Which solvable potential comes closest to the Cornell potential for bottom–charm mesons?

In the continuum in three dimensions, H = −0.4∇² + V(r), in GeV and GeV⁻¹, for a reduced mass of 1.25, with V(r) = −0.25/r + 0.15r. With n radial nodes, bound the levels (n = 0, ℓ = 0), (n = 0, ℓ = 2), (n = 1, ℓ = 1) and (n = 2, ℓ = 0) by pointwise comparison with solvable potentials. Errors, in brackets, are relative to the kinetic energy.

Bounds are rounded outwards (lower ones down, upper ones up). Errors and the gap come from the printed numbers.

Let U be V plus the centrifugal term. If U − W ≥ c everywhere, min–max puts each level above c plus W's level, and U − W ≤ c puts it below. Each c is proved in interval arithmetic, for rounded parameters. Only some of the forms tried are listed. On each side the last is the best, leaving aside any that barely improves on a simpler one. Errors are measured from the middle of the node count's interval.

For n = 0, ℓ = 0, U = −0.25/r + 0.15r, and a validated node count gives 0.3196 < E < 0.3197, with a kinetic energy near 0.230.
- The Coulomb form, W = 0.4[s(s − 1)/r² − b/r], has the level 0.4[−b²/(2n + 2s)²]. With s = 1 and b = 1.39: W = −0.556/r and U − W ≥ 0.4284, tightest at r ≈ 1.4. Adding 0.4[−(1.39/2)²] ≈ −0.1932 gives E ≥ 0.235 (37%).
- The Pöschl–Teller form, W = 0.4[α²s(s − 1)/sinh²(αr) − α²b(b + 1) sech²(αr)], has the level 0.4[−α²(b − s − 2n)²] if b > s + 2n. With α = 0.49, s = 0.79 and b = 2.22: W = −0.015933036/sinh²(0.49r) − 0.686532336 sech²(0.49r) and U − W ≥ 0.4807, tightest at r ≈ 0.54 and 2.3. Adding 0.4[−(0.49·1.43)²] ≈ −0.1964 gives E ≥ 0.284 (16%).
- From below, the search found no gain from moving s away from 1 in the Coulomb form.
- The oscillator form, W = 0.4[s(s − 1)/r² + b²r²], has the level 0.4[b(4n + 2s + 1)]. With s = 1 and b = 0.358: W = 0.0512656r² and U − W ≤ −0.0298, tightest at r ≈ 2.0. Adding 0.4[0.358·3] ≈ 0.4296 gives E ≤ 0.400 (35%).
- The trigonometric Rosen–Morse form, W = 0.4[s(s − 1)α²/sin²(αr) − bα cot(αr)], has the level 0.4[−b²/(2n + 2s)² + α²(n + s)²] inside a wall at π/α. With α = 0.61, s = 1.15 and b = 1.24: W = 0.0256749/sin²(0.61r) − 0.30256 cot(0.61r) and U − W ≤ 0.2636, tightest at r ≈ 0.66 and 2.6. Adding 0.4[0.7015² − (1.24/2.3)²] ≈ 0.0806 gives E ≤ 0.345 (11%).
- From above, the search found no gain from moving s away from 1 in the oscillator form.
The gap is 27%. This is how far the two best curves lie from U:
r | 0.43 | 0.94 | 1.7 | 2.7 | 3.9
probability inside r | 2% | 15% | 49% | 84% | 98%
Pöschl–Teller, below | 0.0130 | 0.0236 | 0.0127 | 0.0068 | 0.0992
trigonometric Rosen–Morse, above | 0.0354 | 0.0073 | 0.0115 | 0.0001 | 0.1132

For n = 0, ℓ = 2, U = −0.25/r + 0.15r + 2.4/r², and a validated node count gives 0.81222 < E < 0.81223, with a kinetic energy near 0.319.
- Coulomb, with s = 3 and b = 5.13: W = 2.4/r² − 2.052/r and U − W ≥ 1.0398, tightest at r ≈ 3.5. Adding 0.4[−(5.13/6)²] ≈ −0.2924 gives E ≥ 0.747 (20%).
- Pöschl–Teller, with α = 0.15, s = 2.73 and b = 11.6: W = 0.0425061/sinh²(0.15r) − 1.31544 sech²(0.15r) and U − W ≥ 1.51699, tightest at r ≈ 2.4. Adding 0.4[−(0.15·8.87)²] ≈ −0.708092 gives E ≥ 0.8088 (1.1%).
- Oscillator, with s = 3 and b = 0.232: W = 2.4/r² + 0.0215296r² and U − W ≤ 0.1935, tightest at r ≈ 3.9. Adding 0.4[0.232·7] ≈ 0.6496 gives E ≤ 0.844 (10%).
- Trigonometric Rosen–Morse, with α = 0.27, s = 3.71 and b = 5.24: W = 0.293177556/sin²(0.27r) − 0.56592 cot(0.27r) and U − W ≤ 0.61533, tightest at r ≈ 2.4 and 4.9. Adding 0.4[1.0017² − (5.24/7.42)²] ≈ 0.201874 gives E ≤ 0.8173 (1.6%).

For n = 1, ℓ = 1, U = −0.25/r + 0.15r + 0.8/r², and a validated node count gives 0.9401 < E < 0.9402, with a kinetic energy near 0.365.
- Coulomb, with s = 2 and b = 5.14: W = 0.8/r² − 2.056/r and U − W ≥ 1.0409, tightest at r ≈ 3.5. Adding 0.4[−(5.14/6)²] ≈ −0.2936 gives E ≥ 0.747 (53%).
- Pöschl–Teller, with α = 0.16, s = 1.75 and b = 11.1: W = 0.01344/sinh²(0.16r) − 1.3753344 sech²(0.16r) and U − W ≥ 1.4814, tightest at r ≈ 5.5. Adding 0.4[−(0.16·7.35)²] ≈ −0.5532 gives E ≥ 0.928 (3.3%).
- Oscillator, with s = 2 and b = 0.209: W = 0.8/r² + 0.0174724r² and U − W ≤ 0.266, tightest at r ≈ 4.6. Adding 0.4[0.209·9] ≈ 0.7524 gives E ≤ 1.019 (22%).
- Trigonometric Rosen–Morse, with α = 0.29, s = 2.65 and b = 4.25: W = 0.1470909/sin²(0.29r) − 0.493 cot(0.29r) and U − W ≤ 0.6472, tightest at r ≈ 1.6 and 5.6. Adding 0.4[1.0585² − (4.25/7.3)²] ≈ 0.3126 gives E ≤ 0.960 (5.4%).

For n = 2, ℓ = 0, U = −0.25/r + 0.15r, and a validated node count gives 1.0607 < E < 1.0608, with a kinetic energy near 0.414.
- Pöschl–Teller, with α = 0.19, s = 0.74 and b = 9.71: W = −0.002778256/sinh²(0.19r) − 1.501674804 sech²(0.19r) and U − W ≥ 1.3654, tightest at r ≈ 0.55 and 6.0. Adding 0.4[−(0.19·4.97)²] ≈ −0.3567 gives E ≥ 1.008 (13%).
- Oscillator, with s = 1 and b = 0.193: W = 0.0148996r² and U − W ≤ 0.3294, tightest at r ≈ 5.3. Adding 0.4[0.193·11] ≈ 0.8492 gives E ≤ 1.179 (29%).
- Trigonometric Rosen–Morse, with α = 0.31, s = 1.66 and b = 3.22: W = 0.042114864/sin²(0.31r) − 0.39928 cot(0.31r) and U − W ≤ 0.6961, tightest at r ≈ 0.93 and 6.3. Adding 0.4[1.1346² − (3.22/7.32)²] ≈ 0.4375 gives E ≤ 1.134 (18%).

By these comparisons, the step from (n = 0, ℓ = 2) up to (n = 1, ℓ = 1) is between 0.110 and 0.152, which proves their order.